Exactly solvable pieces for the spin-1 Heisenberg model on the bilayer checkerboard lattice, J = (1, 1/2, 1/3)

Spins 1 sit on the infinite bilayer checkerboard lattice. Its 2D cell has four sites (A1 to A4), and A2(−1,0) is A2 shifted by (−1,0) cells. Each cell's 14 bonds form three symmetry classes:
class 1, J₁ = 1: A1–A2, A1–A2(−1,0), A1–A2(0,1), A1–A2(−1,1), A3–A4, A3–A4(1,0), A3–A4(0,−1), A3–A4(1,−1) (in a layer, making separate nets)
class 2, J₂ = 1/2: A1–A1(0,1), A2–A2(1,0), A3–A3(1,0), A4–A4(0,1) (in a layer, making chains)
class 3, J₃ = 1/3: A1–A4, A2–A3 (rungs, making dimers)
H = Σ J Sᵢ·Sⱼ counts each bond once, with ħ = 1. Bound the ground-state energy per site, e.

Decimal bounds are rounded outwards (lower ones down, upper ones up). Gaps and percentages come from the printed numbers.

Let cₖ be the mean of ⟨S·S⟩ over class k. The classes have 2, 1 and 1/2 bonds per site, so e = 2c₁ + (1/2)c₂ + (1/6)c₃. An operator inequality on a small piece, averaged over its symmetry copies, constrains c₁, c₂ and c₃ in any state. Minimizing e under such constraints gives a lower bound. A piece's sites are numbered as listed, and a sum of spins shares its letter with its quantum number.

Single bonds allow −2 ≤ c₁, c₂, c₃ ≤ 1, so e ≥ −16/3, with the optimum c = (−2, −2, −2).

Stars.
(a) On the four-arm star {A1, A2, A2(−1,0), A2(0,1), A2(−1,1)}, K = S₂+S₃+S₄+S₅ and T = S₁+K give S₁·K = (1/2)T(T+1) − (1/2)K(K+1) − 1, with minimum −5 at (K, T) = (4, 3) (next −4 at (3, 2), then −3 at (2, 1)). Its four bonds of class 1 give 4c₁ ≥ −5, which the last optimum's −8 violates.
(b) On the five-arm star {A1, A2, A4, A2(−1,0), A2(0,1), A2(−1,1)}, K = S₂+…+S₆ and T = S₁+K give S₁·K = (1/2)T(T+1) − (1/2)K(K+1) − 1, with minimum −6 at (K, T) = (5, 4) (next −5 at (4, 3), then −4 at (3, 2)). Its bonds 1–2, 1–4, 1–5, 1–6 (class 1) and 1–3 (class 3) give 4c₁ + c₃ ≥ −6, which the last optimum's −10 violates.
(c) On the six-arm star {A1, A2, A1(0,1), A1(0,−1), A2(−1,0), A2(0,1), A2(−1,1)}, K = S₂+…+S₇ and T = S₁+K give S₁·K = (1/2)T(T+1) − (1/2)K(K+1) − 1, with minimum −7 at (K, T) = (6, 5) (next −6 at (5, 4), then −5 at (4, 3)). Its bonds 1–2, 1–5, 1–6, 1–7 (class 1) and 1–3, 1–4 (class 2) give 4c₁ + 2c₂ ≥ −7, which the last optimum's −12 violates.
By (a), (b) and (c), e = (1/12)(4c₁) + (1/6)(4c₁ + c₃) + (1/4)(4c₁ + 2c₂) ≥ −5/12 − 1 − 7/4 = −19/6, now at c = (−5/4, −1, −1).

Simplices.
(d) On the tetrahedron {A1, A2, A1(0,−1), A2(−1,0)}, T = S₁+S₂+S₃+S₄ gives S₁·S₂ + S₁·S₃ + S₁·S₄ + S₂·S₃ + S₂·S₄ + S₃·S₄ = (1/2)T(T+1) − 4, with minimum −4 at T = 0 (next −3 at 1, then −1 at 2). Its bonds 1–2, 1–4, 2–3, 3–4 (class 1) and 1–3, 2–4 (class 2) give 4c₁ + 2c₂ ≥ −4, which the last optimum's −7 violates.
By (a), (b) and (d), e = (1/12)(4c₁) + (1/6)(4c₁ + c₃) + (1/4)(4c₁ + 2c₂) ≥ −5/12 − 1 − 1 = −29/12, now at c = (−5/4, 1/2, −1).

Complete multipartite pieces gain nothing, as c = (−5/4, 1/2, −1) still satisfies all 4 inequalities kept for these pieces, which aren't listed here.

Pieces with weighted inner bonds.
(e) On the bow tie {A1, A2, A2(−1,0), A2(0,1), A2(−1,1)}, K = S₂+S₃, L = S₄+S₅, M = K+L and T = S₁+M give 2S₁·M + S₄·S₅ + S₂·S₃ = T(T+1) − M(M+1) + (1/2)L(L+1) + (1/2)K(K+1) − 6, with minimum −8 at (K, L, M, T) = (1, 1, 2, 1), (1, 2, 3, 2) and (2, 2, 4, 3) (next −7 at (0, 1, 1, 0) and (0, 2, 2, 1)), up to swapping like groups of sites. Its bonds 1–2, 1–3, 1–4, 1–5 (class 1) and 2–3, 4–5 (class 2), counted with their weights, give 8c₁ + 2c₂ ≥ −8, which the last optimum's −9 violates.
(f) On the 6-site piece {A1, A4, A2, A2(−1,0), A2(0,1), A2(−1,1)}, K = S₃+S₄, L = S₅+S₆, M = S₂+K+L and T = S₁+M give 2S₁·M + S₅·S₆ + S₃·S₄ = T(T+1) − M(M+1) + (1/2)L(L+1) + (1/2)K(K+1) − 6, with minimum −10 at (K, L, M, T) = (1, 1, 3, 2), (1, 2, 4, 3) and (2, 2, 5, 4) (next −9 at (0, 1, 2, 1) and (0, 2, 3, 2)), up to swapping like groups of sites. Its bonds 1–3, 1–4, 1–5, 1–6 (class 1), 3–4, 5–6 (class 2) and 1–2 (class 3), counted with their weights, give 8c₁ + 2c₂ + 2c₃ ≥ −10, which the last optimum's −11 violates.
By (e) and (f), e = (1/6)(8c₁ + 2c₂) + (1/12)(8c₁ + 2c₂ + 2c₃) ≥ −4/3 − 5/6 = −13/6, now at c = (−7/6, 2/3, −1).

Trial states give upper bounds.
Put A2 and A4 down and A1 and A3 up in every cell. Then 8 of 8, 0 of 4 and 2 of 2 bonds are antiparallel, so c = (−1, 1, −1) and e ≤ −5/3 < −1.6666.
On each antiparallel bond of class 1, with i up and j down, now apply exp(−2iθ SˣᵢSʸⱼ), and write s = sin θ, u = cos θ. These gates commute, and a partner of spin S shortens a site's mean spin by u^(2S). Summing 2S over a site's partners gives m = 8. With g = uᵐ⁻¹, a gated bond's ⟨S·S⟩ is multiplied by gᵢgⱼ + s(gᵢ + gⱼ), and any other's by u^(2S) for each partner that its ends don't share:
  c₁ = −u¹⁴ − 2su⁷
  c₂ = u⁸
  c₃ = −u¹⁶
At s = 0.14, c ≈ (−1.13187, 0.92387, −0.85354) and e ≤ −1.9440.
Or isolate the squares {A1, A1(1,0), A2, A2(0,1)} and {A3, A3(0,1), A4, A4(1,0)}, repeated by (1,1) and (1,−1). Rotation-averaged ground states make all other bonds vanish. On {A1, A1(1,0), A2, A2(0,1)}, K = S₁+S₂, L = S₃+S₄ and T = K+L give K·L = (1/2)T(T+1) − (1/2)L(L+1) − (1/2)K(K+1), with minimum −6 at (K, L, T) = (2, 2, 0). So e ≤ (−2 × 6)/8 = −3/2 = −1.5.

Each row keeps the pieces above it, except in the last column. Gaps run from the exact fractions above to the −1.9440 of the gated state, relative to its magnitude.
pieces added | inequalities kept for these pieces (the strongest for each left side) | e ≥ | gap | e ≥ from these and single bonds
single bonds | 6 | −5.3334 | 174% | −5.3334
stars | 16 | −3.1667 | 63% | −3.1667
simplices | 1 | −2.4167 | 24% | −2.8334
complete multipartite pieces | 4 | −2.4167 | 24% | −4.0000
pieces with weighted inner bonds | 90 | −2.1667 | 11% | −2.1667
The last column also rests on:
  2c₁ + 2c₂ ≥ −6, from equal weights on the square {A1, A2, A1(0,−1), A2(−1,0)} (opposite corners first)
  2c₁ + 2c₃ ≥ −6, from equal weights on the square {A1, A3, A2, A4} (opposite corners first)
  4c₁ ≥ −6, from equal weights on the square {A1, A1(1,0), A2, A2(0,1)} (opposite corners first)
  for simplices, e = (1/2)(−c₂) + (1/6)c₃ + (1/2)(4c₁ + 2c₂) ≥ −1/2 − 1/3 − 2 = −17/6
  for complete multipartite pieces, e = (1/4)(2c₁ + 2c₂) + (1/12)(2c₁ + 2c₃) + (1/3)(4c₁) ≥ −3/2 − 1/2 − 2 = −4
Of the inequalities kept in all rows together, 102 aren't printed above, as no bound in the table needs them.

So −2.1667 ≤ e ≤ −1.9440. The gated state leaves slack 0.7928 in (e) and 1.0857 in (f). Multiplied by 1/6 and 1/12, that is 59% and 41% of the gap of 0.2227. With e ≤ −1.9440, single bonds and the lettered inequalities force −1.250 ≤ c₁ ≤ −0.666; c₂ ≥ −0.668; −1.668 ≤ c₃ ≤ 0.336.

Varying J₃ alone needs no new inequality. The bound is then a broken line:
J₃ | optimal c | e ≥
0 to 1 | (−7/6, 2/3, −1) | −2 − (1/2)J₃
1 to 2 | (−5/6, 1/3, −2) | −3/2 − J₃